Testing eight moments of five fermion modes

The c are fermion operators, and n = c†c. Does any state have these means?
  (a) ⟨n₁⟩ = 0.44, ⟨n₃⟩ = 0.56, ⟨n₅⟩ = 0.5, ⟨n₁n₅⟩ = 0.24, ⟨n₂n₅⟩ = 0.26, ⟨n₃n₄⟩ = 0.34, ⟨c†₁c†₄c₅c₃⟩ = −0.2, ⟨c†₂c†₃c₅c₄⟩ = −0.2
  (b) ⟨n₁⟩ = 0.25, ⟨n₃⟩ = 0.75, ⟨n₅⟩ = 0.3, ⟨n₁n₅⟩ = 0, ⟨n₂n₅⟩ = 0.25, ⟨n₃n₄⟩ = 0.7, ⟨c†₁c†₄c₅c₃⟩ = 0.05, ⟨c†₂c†₃c₅c₄⟩ = 0
  (c) ⟨n₁⟩ = 0.85, ⟨n₃⟩ = 0.4, ⟨n₅⟩ = 0.3, ⟨n₁n₅⟩ = 0.05, ⟨n₂n₅⟩ = 0.25, ⟨n₃n₄⟩ = 0.05, ⟨c†₁c†₄c₅c₃⟩ = 0.5, ⟨c†₂c†₃c₅c₄⟩ = 0.1
  (d) ⟨n₁⟩ = 0.26, ⟨n₃⟩ = 0.22, ⟨n₅⟩ = 0.5, ⟨n₁n₅⟩ = 0.18, ⟨n₂n₅⟩ = 0.38, ⟨n₃n₄⟩ = 0.02, ⟨c†₁c†₄c₅c₃⟩ = −0.12, ⟨c†₂c†₃c₅c₄⟩ = 0.1

(a) For A = x₁·c†₂c₅ + x₂·c†₄c₃ + x₃·c†₅c₁ with real x, every state has ⟨A†A⟩ = xᵀMx ≥ 0 (the G condition). Here Mᵢⱼ is the real part of ⟨Oᵢ†Oⱼ⟩, for the operators O in A. The given means are real, so the adjoint of each operator has the same mean:
  M₁₁ = ⟨n₅⟩ − ⟨n₂n₅⟩; M₁₂ = −⟨c†₂c†₃c₅c₄⟩; M₁₃ = 0
  M₂₂ = ⟨n₃⟩ − ⟨n₃n₄⟩; M₂₃ = −⟨c†₁c†₄c₅c₃⟩
  M₃₃ = ⟨n₁⟩ − ⟨n₁n₅⟩
With the given numbers, M = [[0.24, 0.2, 0], [0.2, 0.22, 0.2], [0, 0.2, 0.2]]. No principal 2 × 2 minor is negative. Completing squares,
  50xᵀMx = 10(x₂ + x₃)² + (10x₁ + x₂)² − 88x₁².

The squared forms are independent, so a negative coefficient makes xᵀMx negative for some x, and no state has these means. For example, A = c†₂c₅ − c†₄c₃ + c†₅c₁ demands ⟨n₁⟩ + ⟨n₃⟩ + ⟨n₅⟩ − ⟨n₁n₅⟩ − ⟨n₂n₅⟩ − ⟨n₃n₄⟩ + 2⟨c†₁c†₄c₅c₃⟩ + 2⟨c†₂c†₃c₅c₄⟩ ≥ 0, but 0.44 + 0.56 + 0.5 − 0.24 − 0.26 − 0.34 + 2·(−0.2) + 2·(−0.2) = −0.14.

(b) With the given numbers, M = [[0.05, 0, 0], [0, 0.05, −0.05], [0, −0.05, 0.25]]. Completing squares,
  20xᵀMx = x₁² + (x₂ − x₃)² + 4x₃².

No square has a negative coefficient, which proves nothing by itself. But the means are those of −|11010⟩ − 2|10110⟩ + 3|01110⟩ + |01101⟩ + 2|01011⟩ − |00111⟩ (created in the order of the modes), of squared norm 20.

(c) With the given numbers, M = [[0.05, −0.1, 0], [−0.1, 0.35, −0.5], [0, −0.5, 0.8]]. Completing squares,
  20xᵀMx = (x₁ − 2x₂)² + (1/3)(3x₂ − 10x₃)² − (52/3)x₃².

No state has these means: A = 2c†₂c₅ + c†₄c₃ + c†₅c₁ demands ⟨n₁⟩ + ⟨n₃⟩ + 4⟨n₅⟩ − ⟨n₁n₅⟩ − 4⟨n₂n₅⟩ − ⟨n₃n₄⟩ − 2⟨c†₁c†₄c₅c₃⟩ − 4⟨c†₂c†₃c₅c₄⟩ ≥ 0, but 0.85 + 0.4 + 4·0.3 − 0.05 − 4·0.25 − 0.05 − 2·0.5 − 4·0.1 = −0.05.

(d) With the given numbers, M = [[0.12, −0.1, 0], [−0.1, 0.2, 0.12], [0, 0.12, 0.08]]. Completing squares,
  50xᵀMx = (3x₂ + 2x₃)² + (−5x₁ + x₂)² − 19x₁².

No state has these means: A = c†₂c₅ + c†₄c₃ − c†₅c₁ demands ⟨n₁⟩ + ⟨n₃⟩ + ⟨n₅⟩ − ⟨n₁n₅⟩ − ⟨n₂n₅⟩ − ⟨n₃n₄⟩ + 2⟨c†₁c†₄c₅c₃⟩ − 2⟨c†₂c†₃c₅c₄⟩ ≥ 0, but 0.26 + 0.22 + 0.5 − 0.18 − 0.38 − 0.02 + 2·(−0.12) − 2·0.1 = −0.04.